Casimir bounds for Ni₅Cu₄ as a 9-site fragment of the square lattice

Sites 1, 2, 5, 8, 9 are Ni²⁺ (s = 1); sites 3, 4, 6, 7 are Cu²⁺ (s = 1/2). H = Σ J Sᵢ·Sⱼ over 11 bonds (model values, cm⁻¹):
J = 100 on 3–4, 3–6, 4–7, 6–7
J = 40 on 1–3, 2–4, 4–5, 6–9, 7–8
J = 12 on 1–2, 5–8
Bound E₀, the lowest of its 3888 energies, by splitting H into solvable pieces.

Bounds are rounded outwards (lower ones down, upper ones up). Gaps, the slack and its shares come from the printed numbers.

If H is a sum of pieces, E₀ is at least the sum of their lowest eigenvalues. S(A) sums the spins on the sites A, so S(A)² = Σ s(s+1) + 2Σ Sᵢ·Sⱼ. Two such spins of sizes a and b, coupled to c (written a ⊗ b → c), have S(A)·S(B) = [c(c+1) − a(a+1) − b(b+1)]/2. Images are under (1 8)(2 5)(3 7).

Minimizing each bond, E₀ ≥ −2×12×1×(1 + 1) − 5×40×(1/2)×(1 + 1) − 4×100×(1/2)×(1/2 + 1) = −548. That would need S₄·S(2,3,5,7) = −2×1 − 2×0.75 = −3.5, below its minimum −2.

A star is a site with some of its neighbours. A linear program shares the couplings among stars:
  40 S₄·S(2,3,5,7) ≥ −40×(1/2)×(3 + 1) = −80
  28 S₃·S(1,4,6) ≥ −28×(1/2)×(2 + 1) = −42; likewise S₇·S(4,6,8)
  40 S₆·S(3,7,9) ≥ −40×(1/2)×(2 + 1) = −60
  12 S₁·S(2,3) ≥ −12×1×(3/2 + 1) = −30; likewise S₈·S(5,7)
  32 S₃·S(4,6) ≥ −32×(1/2)×(1 + 1) = −32; likewise S₇·S(4,6)
Pairs in several pieces get their full J: 28 + 12 = 40 on 1–3; 40 + 32 + 28 = 100 on 3–4, 3–6 (and pairs equivalent by symmetry). So E₀ ≥ −80 − 2×42 − 60 − 2×30 − 2×32 = −348. Bicliques such as S(1,4)·S(2,3) gain nothing.

Any state's mean energy bounds E₀ from above. A collinear state with 2, 3, 5, 7, 9 down satisfies every bond and gives −4×25 − 5×20 − 2×12 = −224. In a coupled state Sᵢ acts as gᵢS(A) (projection theorem), with g = 1 at first. Joining A to B adds the energy K times the product S(A)·S(B), where K = Σ J gᵢgⱼ over the bonds between them:
  Align S(1,4,6) to 2: g = 1/4 for s = 1/2 and 1/2 for s = 1.
  Align S(2,5,9) to 3: g = 1/3.
  S(1,4,6) with S₃, 2 ⊗ 1/2 → 3/2: product (3.75 − 6 − 0.75)/2 = −1.5, K = 40×(1/2) + 2×100×(1/4) = 70, energy −105; g scales by (6 − 1.5)/3.75 = 6/5 and −1/5.
  S(1,3,4,6) with S₈, 3/2 ⊗ 1 → 5/2: product (8.75 − 3.75 − 2)/2 = 1.5, K = 0, energy 0; g scales by (3.75 + 1.5)/8.75 = 3/5 and 2/5.
  S(1,3,4,6,8) with S₇, 5/2 ⊗ 1/2 → 2: product (6 − 8.75 − 0.75)/2 = −1.75, K = 2×100×(9/50) + 40×(2/5) = 52, energy −91; g scales by (8.75 − 1.75)/6 = 7/6 and −1/6.
  S(1,3,4,6,7,8) with S(2,5,9), 2 ⊗ 3 → 1: product (2 − 6 − 12)/2 = −8, K = 12×(1/3)×(21/50) + 3×40×(21/100)×(1/3) + 12×(1/3)×(7/15) = 896/75, energy −7168/75.
So E₀ ≤ −105 − 91 − 7168/75 = −21868/75, with S = 1.

method | certified E₀ | relative gap to −312.77
11 bonds | ≥ −548.00 | 75%
+ 27 stars | ≥ −348.00 | 11%
+ 3 bicliques | ≥ −348.00 | 11%
+ mixtures of S(A)², S(B)², S(A)·S(B) (0.1 s) | ≥ −348.00 | 11%
SDP, ⟨O†O⟩ ≥ 0 for O linear in the spins (21 moments, <0.1 s) | ≥ −592.95 | 90%
SDP, O quadratic (297 moments, 0.1 s) | ≥ −316.17 | 1.1%
collinear | ≤ −224.00 | 28%
coupled | ≤ −291.57 | 6.8%
diagonalization (blocks ≤ 200, <0.1 s) | −312.78 to −312.77 | 0

Uncertified ⟨Sᵢ·Sⱼ⟩, averaged over images, in the ground state (coupled state in brackets): −1.573 (−1.182) on 1–2, −0.642 (−0.725) on 1–3, −0.568 (−0.560) on 2–4, −0.373 (−0.345) on 3–4, −0.396 (−0.345) on 3–6, −0.610 (−0.560) on 6–9. The last split's slack, −312.77 + 348 = 35.23, divides among its pieces by how far their means in that state (from unrounded correlations) exceed their minima:
piece | mean | minimum | share with images
32 S₃·S(4,6) | −24.6 | −32 | 42%
12 S₁·S(2,3) | −26.6 | −30 | 19%
28 S₃·S(1,4,6) | −39.5 | −42 | 14%
40 S₄·S(2,3,5,7) | −75.3 | −80 | 13%
40 S₆·S(3,7,9) | −56.1 | −60 | 11%
Rounding makes the shares total 99%.

Diagonalization finds S = 1 for the ground state. It puts other total spins, led by 0, above −298.30, so at least 14.47 cm⁻¹ higher.